A donor in a prolate valley

The masses along x, y and z are 1, 1 and 20. In effective atomic units H = ½p_x² + ½p_y² + 0.025p_z² − 1/r. Enclose E, the lowest level with L_z = m = 1 and even parity under z → −z, in the 3D continuum.

Bounds are rounded outwards (lower ones down, upper ones up). Gaps and percentages come from the printed numbers.

Lowering every inverse mass to 0.05 leaves a Coulomb level with n = 2, so E ≥ −1/(2·0.05·2²) ≥ −2.5000. The kinetic energy contains 0.025(p_x² + p_y² + p_z²) and 0.475(p_x² + p_y²). Each can take part of the charge, as a Coulomb problem in 3 and 2 dimensions with n ≥ 2 and 3/2. Shares in the ratio 0.2 : 2.1375 give E ≥ −1/4.675 ≥ −0.2140. From above, the trial function r e^(−λr) with nℓ = 2p has ⟨H⟩ = 0.405λ² − 0.5λ, and λ = 0.62 gives E ≤ −0.1543.

To prove E ≥ ε, show that H − ε has no negative eigenvalue. For a share t of the kinetic energy, write H − ε = [t(p² + λ²)/2 − 1/r] + W. The bracket is diagonal in the Sturmians, which are Coulomb functions with the common exponent λ and ⟨1/r⟩ = 1. Its entries are tλn − 1, with n = radial nodes + ℓ + 1, so only the first few are negative. W is a sum of squares ‖Xψ‖². Projecting each Xψ on a few Sturmians can only lower it, and leaves a finite matrix (Bazley–Fox).

Take t = 0.05, λ = 3.3 and ε = −0.2723, so that W = 0.475(p_x² + p_y²) + 0.00005. Drop the last term, which is positive. Let c₁ to c₉ be ψ's coefficients on (nℓ) = 2p, 3p, 4p, 4f, 5p, 5f, 6p, 6f, 6h. The bracket is nonnegative on all others, and on these it gives
  −0.67c₁² − 0.505c₂² − 0.34c₃² − 0.34c₄² − 0.175c₅² − 0.175c₆² − 0.01c₇² − 0.01c₈² − 0.01c₉².
Projected on n ≤ 5, the term in p_x² + p_y² adds
  2.482(c₁ + (9/19)c₂ − (2√10/95)c₃ + 0.3727c₄ − (√5/19)c₅ + (4√30/133)c₆ − (√35/95)c₇ + 0.06989c₈)²
  + 2.970(c₂ + (√10/6)c₃ − (√15/126)c₄ − (√5/9)c₅ + (4√30/63)c₆ − (√35/45)c₇ + (4√15/105)c₈)²
  + 3.135(c₃ − (√6/42)c₄ + (4√2/15)c₅ − (2√3/105)c₆ − (√14/15)c₇ + (4√6/35)c₈)²
  + 2.777(c₄ + (5√2/62)c₆ − (7/62)c₈ + (5√14/31)c₉)²
  + 2.341(c₅ − (√6/28)c₆ + (2√7/7)c₇ − (3√3/28)c₈)²
  + 1.084(c₆ + (√2/3)c₈ − (√7/15)c₉)²
  + 0.7838(c₇)²
  + 0.7838(c₈)²
  + 0.7838(c₉)².
The sum has the diagonal 1.81, 3.02, 3.63, 2.80, 2.83, 1.39, 2.37, 1.45, 1.82. Eliminating c₉ down to c₁ gives the pivots 1.82, 1.41, 2.10, 1.08, 1.56, 1.04, 1.50, 0.757, 0.084. With no negative pivots, E ≥ −0.2723.

Now every square is projected on n ≤ N + 1 and ℓ ≤ max ℓ + 1. The upper bound is Rayleigh–Ritz's on n ≤ N, with its own λ, and both are checked in interval arithmetic.
N | max ℓ | functions | λ | t | lower | upper | gap/binding | seconds, given λ
2 | 1 | 1 | 4.5 | 0.045 | −0.46 | −0.154 | 1.7 | 0.07
3 | 2 | 2 | 3.5 | 0.048 | −0.30 | −0.154 | 0.79 | 0.07
4 | 3 | 4 | 2.9 | 0.05 | −0.266 | −0.173 | 0.50 | 0.08
6 | 5 | 9 | 2.5 | 0.049 | −0.216 | −0.1800 | 0.20 | 0.08
8 | 7 | 16 | 2 | 0.049 | −0.1912 | −0.1825 | 0.047 | 0.08
11 | 10 | 30 | 2 | 0.049 | −0.18500 | −0.18369 | 0.0071 | 0.09
15 | 11 | 54 | 2.5 | 0.049 | −0.18452 | −0.18409 | 0.0023 | 0.08
21 | 13 | 98 | 2.5 | 0.049 | −0.184327 | −0.184215 | 6.1e-4 | 0.1
29 | 16 | 168 | 2.5 | 0.049 | −0.184286 | −0.184252 | 1.8e-4 | 0.2
41 | 20 | 310 | 2.5 | 0.049 | −0.1842725 | −0.1842690 | 1.9e-5 | 0.4
57 | 25 | 572 | 3 | 0.04 | −0.18427109 | −0.18427096 | 7.1e-7 | 1
The binding energy obeys 0.18427096 ≤ −E ≤ 0.18427109, and relative gaps use its lower end. The earlier lower bounds fall short of the best upper one by 1260% (heaviest mass), 16% (split charge) and 48% (the worked projection).

At N = 41 and ε = −0.1842725, W = 0.4755(p_x² + p_y²) + 0.0005p_z² + 0.0311475. Without the term in p_x² + p_y², the bound is −2.6; without p_z², the bound is −0.18455.

Keeping only the lowest angular momenta, at N = 41 and the same λ, with t searched afresh:
max ℓ | its weight in ψ at N = 57 (uncertified) | lower | upper
1 | 0.7386 | none found | −0.154
3 | 0.1907 | none found | −0.173
5 | 0.0514 | −0.197 | −0.1803
7 | 0.0139 | −0.1869 | −0.1828
9 | 0.0038 | −0.18493 | −0.18377

The best Ritz function's moments (uncertified), with the first trial's in brackets, are ⟨1/r⟩ ≈ 0.369 (0.310), ⟨x² + y²⟩ ≈ 14.3 (15.6), ⟨z²⟩ ≈ 0.492 (3.90), ⟨p_x² + p_y²⟩ ≈ 0.341 (0.308) and ⟨p_z²⟩ ≈ 0.549 (0.0769).

Other levels, bounded the same way:
sector | level | lower | upper | level − E ≥ | ≤
m = 0, even in z | 1 | −1.05117 | −1.05114 | −0.86690 | −0.86686
m = 0, odd in z | 1 | −0.51265 | −0.51264 | −0.32838 | −0.32836
m = 1, odd in z | 1 | −0.13551 | −0.13550 | 0.04876 | 0.04878

The sector's lowest level of H + gp_z² is concave in g, and its slope is the mean ⟨p_z²⟩. So the chords between lower bounds at ±g and E ≤ −0.18427096 enclose that mean.
g | lower at g | lower at −g | mean ≥ | ≤
0.007 | −0.18075829 | −0.18857304 | 0.50 | 0.62
0.0008 | −0.18383647 | −0.18471573 | 0.543 | 0.556
0.00008 | −0.18422719 | −0.18431510 | 0.5471 | 0.5518